Quantum Max Cut on a graph with 14 vertices and 21 edges

On 14 qubits, hᵢⱼ = (1 − SWAPᵢⱼ)/2 projects on a singlet. Bound the top eigenvalue λ of Σ hᵢⱼ over the 21 edges 1–2, 1–10, 2–3, 2–11, 3–4, 3–5, 4–5, 4–12, 5–6, 5–14, 6–7, 6–9, 7–8, 7–13, 8–9, 9–10, 10–11, 11–12, 12–13, 12–14, 13–14.

Bounds are rounded outwards (lower ones down, upper ones up). Percentages come from the printed bounds, and the share of λ that the matching achieves is rounded down.

Any state's score bounds λ from below. A maximum cut, {1,3,4,6,8,11,13,14} | {2,5,7,9,10,12}, misses 3–4, 9–10, 13–14, and scores 18/2 as a product state. Singlets on the matching 1–10, 2–11, 3–4, 5–14, 6–7, 8–9, 12–13 leave 1/4 on the other edges, and score 7 + 14/4 = 10.5.

From above, a star of d edges has Σh ≤ (d+1)/2, so the positive parts of 2⟨h⟩ − 1 form a fractional matching. Its dual, yᵢ + yⱼ ≥ 1 with y = 1/2 on every vertex, gives λ ≤ (21 + 7)/2 = 14.

Squares of Hermitian operators are nonnegative, and expand by h² = h and {hᵢⱼ, hᵢₖ} = (hᵢⱼ + hᵢₖ − hⱼₖ)/2. Images are under (1 8)(2 7)(3 13)(4 14)(5 12)(6 11)(9 10).
  (2 − (h₁,₂ + h₂,₃ + h₂,₁₁))² = 4 − 2(h₁,₂ + h₂,₃ + h₂,₁₁) − 0.5(h₁,₃ + h₁,₁₁ + h₃,₁₁), weight 18, 2 images
  (2 − (h₁,₁₀ + h₉,₁₀ + h₁₀,₁₁))² = 4 − 2(h₁,₁₀ + h₉,₁₀ + h₁₀,₁₁) − 0.5(h₁,₉ + h₁,₁₁ + h₉,₁₁), weight 3, 2 images
  (5 − 3(h₁,₁₀ + h₁₀,₁₁) − h₉,₁₀)² = 25 − 15(h₁,₁₀ + h₁₀,₁₁) − 6h₉,₁₀ − 1.5(h₁,₉ + h₉,₁₁) − 4.5h₁,₁₁, weight 2, 2 images
  (3 − 2(h₄,₁₂ + h₁₁,₁₂))² = 9 − 6(h₄,₁₂ + h₁₁,₁₂) − 2h₄,₁₁, weight 6, 2 images
  (3 − 2(h₃,₄ + h₃,₅ + h₄,₅))² = 9 − 6(h₃,₄ + h₃,₅ + h₄,₅), weight 6, 2 images
The weighted sum is ≥ 0, with constant 2×18×4 + 2×3×4 + 2×2×25 + 2×6×9 + 2×6×9 = 484. Dropping non-edges, each coefficient of −h should reach 36:
  1–2, 7–8: 18×2 = 36
  1–10, 8–9: 3×2 + 2×15 = 36
  2–3, 7–13: 18×2 = 36
  2–11, 6–7: 18×2 = 36
  3–4, 13–14: 6×6 = 36
  3–5, 12–13: 6×6 = 36
  4–5, 12–14: 6×6 = 36
  4–12, 5–14: 6×6 = 36
  5–6, 11–12: 6×6 = 36
  6–9, 10–11: 3×2 + 2×15 = 36
  9–10: 2×3×2 + 2×2×6 = 36
So λ ≤ 484/36 < 13.4445.

Diagonalization certifies 12.1934 ≤ λ ≤ 12.1935. Measured from the lower end, the stars are 15% off and these squares 10%. At level k of a hierarchy, a semidefinite program finds the best sum of squares of degree-k polynomials in Paulis or swaps:
  Pauli level 1 (49 moments): λ ≤ 17.5572, 44% off
  swap level 1 (1582 moments, 2 s): λ ≤ 12.6153, 3.5% off
  Pauli level 2 (1582 moments, 3 s): λ ≤ 12.3566, 1.3% off

Uncertified ⟨h⟩ at swap level 1 (in brackets, the top eigenstate), for one edge of each symmetry class: 0.69 (0.70) on 1–2, 0.72 (0.71) on 1–10, 0.62 (0.51) on 2–3, 0.61 (0.68) on 2–11, 0.59 (0.49) on 3–4, 0.46 (0.49) on 3–5, 0.43 (0.43) on 4–5, 0.68 (0.77) on 4–12, 0.58 (0.37) on 5–6, 0.67 (0.72) on 6–9, 0.51 (0.44) on 9–10. The relaxation puts 7.572 on the 21 pairs within {1,2,3,4,10,11,12}, where a total spin ≥ 1/2 allows (7 − 1)(7 + 3)/8 = 7.5. That constraint with its symmetry images gives 12.6034, closing 3% of the gap.

By the printed squares alone, the matching achieves 10.5/13.4445 ≥ 78.0% of λ.